Sharing the kinetic energy among the terms of a Song–Lin-type potential for bottomonium

In the continuum in three dimensions, H = −0.2∇² + V(r), in GeV and GeV⁻¹, for two quarks of mass 5, with V(r) = −0.9/√r + 0.5√r. Bound the lowest level E for ℓ = 0, ℓ = 1 and ℓ = 3 by splitting H into two one-term problems. Errors, in brackets, are relative to the kinetic energy.

Bounds are rounded outwards (lower ones down, upper ones up), and the scaled levels ε are rounded down. Errors come from the printed numbers.

Give each term a share x of T = −0.2∇². The lowest level of a sum is at least the sum of the lowest levels, which by scaling are 0.2·4.5^(4/3) ε/x^(1/3) for −0.9/√r and 0.2·2.5^(4/5) x^(1/5) ε for 0.5√r. Each ε is the level for coefficients of unit size. It depends on λ, where the centrifugal term is (λ² − ¼)/r². Validated node counts bound ε from below. The best shares make ⟨T⟩ equal in the pieces' own ground states. Next, λ²/r² can have its own shares y, so that a piece's kinetic part is proportional to x(−d²/dr² − 1/(4r²)) + yλ²/r², and its own λ is λ√(y/x). The best y make the pieces agree on ⟨1/r²⟩ too. Moments are uncertified, as is a piece's slack, which is its energy in the true state minus its lowest level. Errors are measured from the middle of the true level's interval.

For ℓ = 0, λ = 0.5, and the true level has −0.129843 < E < −0.129842, ⟨T⟩ ≈ 0.370 and ⟨1/r²⟩ ≈ 3.12. With ε = −0.438042 and 1.83339, equal shares give −0.8200 + 0.6644, or E ≥ −0.156 (7.1%), and ⟨T⟩ ≈ 0.547 and 0.266. Shares 0.67 and 0.33 give −0.74383 + 0.61142, or E ≥ −0.1325 (0.72%), with ⟨T⟩ ≈ 0.370 and 0.371, and ⟨1/r²⟩ ≈ 3.28 and 2.82. With both kinds of share:
term | x | y | own λ | ε | level | ⟨1/r²⟩ | share of slack
−0.9/√r | 0.62 | 0.735 | 0.54440 | −0.426907 | −0.74390 | 3.14 | 40%
0.5√r | 0.38 | 0.265 | 0.41754 | 1.78652 | 0.61284 | 3.13 | 60%
This sums to E ≥ −0.1311 (0.34%), so y removes 53% of the error. The radial function exp(−½(r/b)²) has ⟨H⟩ ≈ 0.3/b² − 0.920489/√b + 0.518526√b. At b = 0.906 that is 0.3655 − 0.9671 + 0.4936, so E ≤ −0.108 (5.9%). The radial function exp(−½(r/b)^1.4) has ⟨H⟩ ≈ 0.1432263/b² − 0.7809605/√b + 0.621727√b. At b = 0.622 that is 0.370205 − 0.990225 + 0.490337, so E ≤ −0.12968 (0.044%).

For ℓ = 1, λ = 1.5, and the true level has 0.2988810 < E < 0.2988811, ⟨T⟩ ≈ 0.343 and ⟨1/r²⟩ ≈ 0.517. With ε = −0.286611 and 2.30049, equal shares give −0.53656 + 0.83367, or E ≥ 0.2971 (0.52%), and ⟨T⟩ ≈ 0.358 and 0.333. Shares 0.517 and 0.483 give −0.53061 + 0.82793, or E ≥ 0.2973 (0.46%), with ⟨T⟩ ≈ 0.342 and 0.343, and ⟨1/r²⟩ ≈ 0.538 and 0.496. With both kinds of share:
term | x | y | own λ | ε | level | ⟨1/r²⟩
−0.9/√r | 0.43 | 0.557 | 1.7072 | −0.269339 | −0.530220 | 0.517
0.5√r | 0.57 | 0.443 | 1.3224 | 2.22787 | 0.828794 | 0.517
This sums to E ≥ 0.29857 (0.091%), so y removes 80% of the error. The radial function r exp(−½(r/b)^1.4) has ⟨H⟩ ≈ 0.1960606/b² − 0.61492436/√b + 0.7626255√b. At b = 0.757 that is 0.3421358 − 0.7067629 + 0.6635280, so E ≤ 0.298901 (0.0058%).

For ℓ = 3, λ = 3.5, and the true level has 0.7413194 < E < 0.7413195, ⟨T⟩ ≈ 0.353 and ⟨1/r²⟩ ≈ 0.119. With ε = −0.184006 and 2.95445, equal shares give −0.3445 + 1.0707, or E ≥ 0.726 (4.3%), and ⟨T⟩ ≈ 0.230 and 0.428. Shares 0.362 and 0.638 give −0.383627 + 1.124146, or E ≥ 0.74051 (0.23%), with ⟨T⟩ ≈ 0.353 and 0.352, and ⟨1/r²⟩ ≈ 0.123 and 0.117. With both kinds of share:
term | x | y | own λ | ε | level | ⟨1/r²⟩
−0.9/√r | 0.27 | 0.382 | 4.1631 | −0.166566 | −0.3829233 | 0.119
0.5√r | 0.73 | 0.618 | 3.2203 | 2.876 | 1.1241790 | 0.119
This sums to E ≥ 0.741255 (0.018%), so y removes 92% of the error. The radial function r³ exp(−½(r/b)^1.5) has ⟨H⟩ ≈ 0.3647202/b² − 0.51489917/√b + 0.8917546√b. At b = 1.02 that is 0.3505577 − 0.5098261 + 0.9006280, so E ≤ 0.741360 (0.011%).